Gap of an XYZ ferromagnet at its factorizing field on the square bilayer

Spins ½ sit on the square bilayer (each site has 4 in-plane bonds and 1 interlayer bond). H sums a term h over the bonds: P + (3/2)Q, where P projects on |↑↑⟩ − 3|↓↓⟩ and Q on the singlet. Bound the least nonzero level Δ in the limit of large tori.

All bounds are rounded outwards (lower ones down, upper ones up). The percentage width comes from the printed bounds.

In Pauli matrices, h = 5/8 − (21/40)XX′ − (9/40)YY′ − (1/8)ZZ′ − (1/5)(Z + Z′). The two uniform products of |↑⟩ ± (√3/3)|↓⟩ have zero energy, and overlap by 1/2 per site.

Upper bounds. Call one ground state's spin 0 and the orthogonal spin 1. Then h gives 01 the energy 21/20 and 11 the energy 2/5, with amplitude −9/20 for 01 ↔ 10 and −√3/5 for 01 ↔ 11. Waves of a few flips become orthogonal to both ground states on large tori. One flip spread evenly over all sites costs 5 × 3/5 = 3. The normalized uniform waves of one flip, two on in-plane bonds and two on interlayer bonds have the matrix [[3,−2√6/5,−√6/5], [−2√6/5,44/5,0], [−√6/5,0,44/5]], whose lowest level gives Δ ≤ 2.81. Bloch waves of all configurations within 1, 2, 3 moves of one flip (7, 39, 247 per cell, 0.2 s) give 2.81, 2.76, 2.75, and 94.0% of the best one's weight is on single flips. Allowing up to 4 moves gains nothing in the first 3 digits.

Lower bounds come from H² ≥ γH. In H², products of disjoint bonds are ≥ 0, and adjacent ones obey {h,h′} ≥ −c(h + h′), with c set by the worse parity sector of three spins:
on ↓↑↑, ↑↓↑, ↑↑↓, ↓↓↓: h + h′ = [[17,−15,0,−6], [−15,30,−15,0], [0,−15,17,−6], [−6,0,−6,36]]/20, {h,h′} = [[60,−255,261,−198], [−255,450,−255,180], [261,−255,60,−198], [−198,180,−198,648]]/400, c = 201/340
Also h ≤ h² ≤ (3/2)h. So each bond is left with γ = 1 − 8 × 201/340 ≈ −3.7, which proves nothing.

Knabe's argument squares the star of bonds at each site, which counts each adjacent pair once and each h² twice. The star of 5 has gap ≥ 0.633. Then each bond is left with γ = 0.633 + 0.633 − 3/2 ≈ −0.23, which proves nothing.
The squares of bonds have gap ≥ 0.912 (a root of 50x³ − 475x² + 1286x − 816). Square each instead, correct the count of h², and pay c for the adjacent pairs left over. Then the weakest bonds, the in-plane ones, are left with γ = 3 × 0.912 − 3 − 2 × 201/340 ≈ −1.4, which proves nothing.

A semidefinite program instead splits H² − γH, sharing out its nearby products and each P and Q among clusters so that every cluster's operator is ≥ 0:
clusters added | shapes so far | unknown weights | Δ ≥ | seconds
three connected sites | 3 | 8 | fails (≈ −3.3) | 0.02
a site with its neighbours and all their mutual bonds | 4 | 15 | 0.170 | 0.07
loops of 4 sites | 6 | 26 | 0.568 | 0.1
all connected sets of 4 | 16 | 95 | 0.568 | 0.2
all connected sets of 5 | 51 | 533 | 0.840 | 1
two loops with a common bond, up to 7 sites | 55 | 598 | 1.39 | 1
Without the products of disjoint bonds, the last row would give 0.170.

So 1.39 ≤ Δ ≤ 2.75, a width of 49% of the upper bound.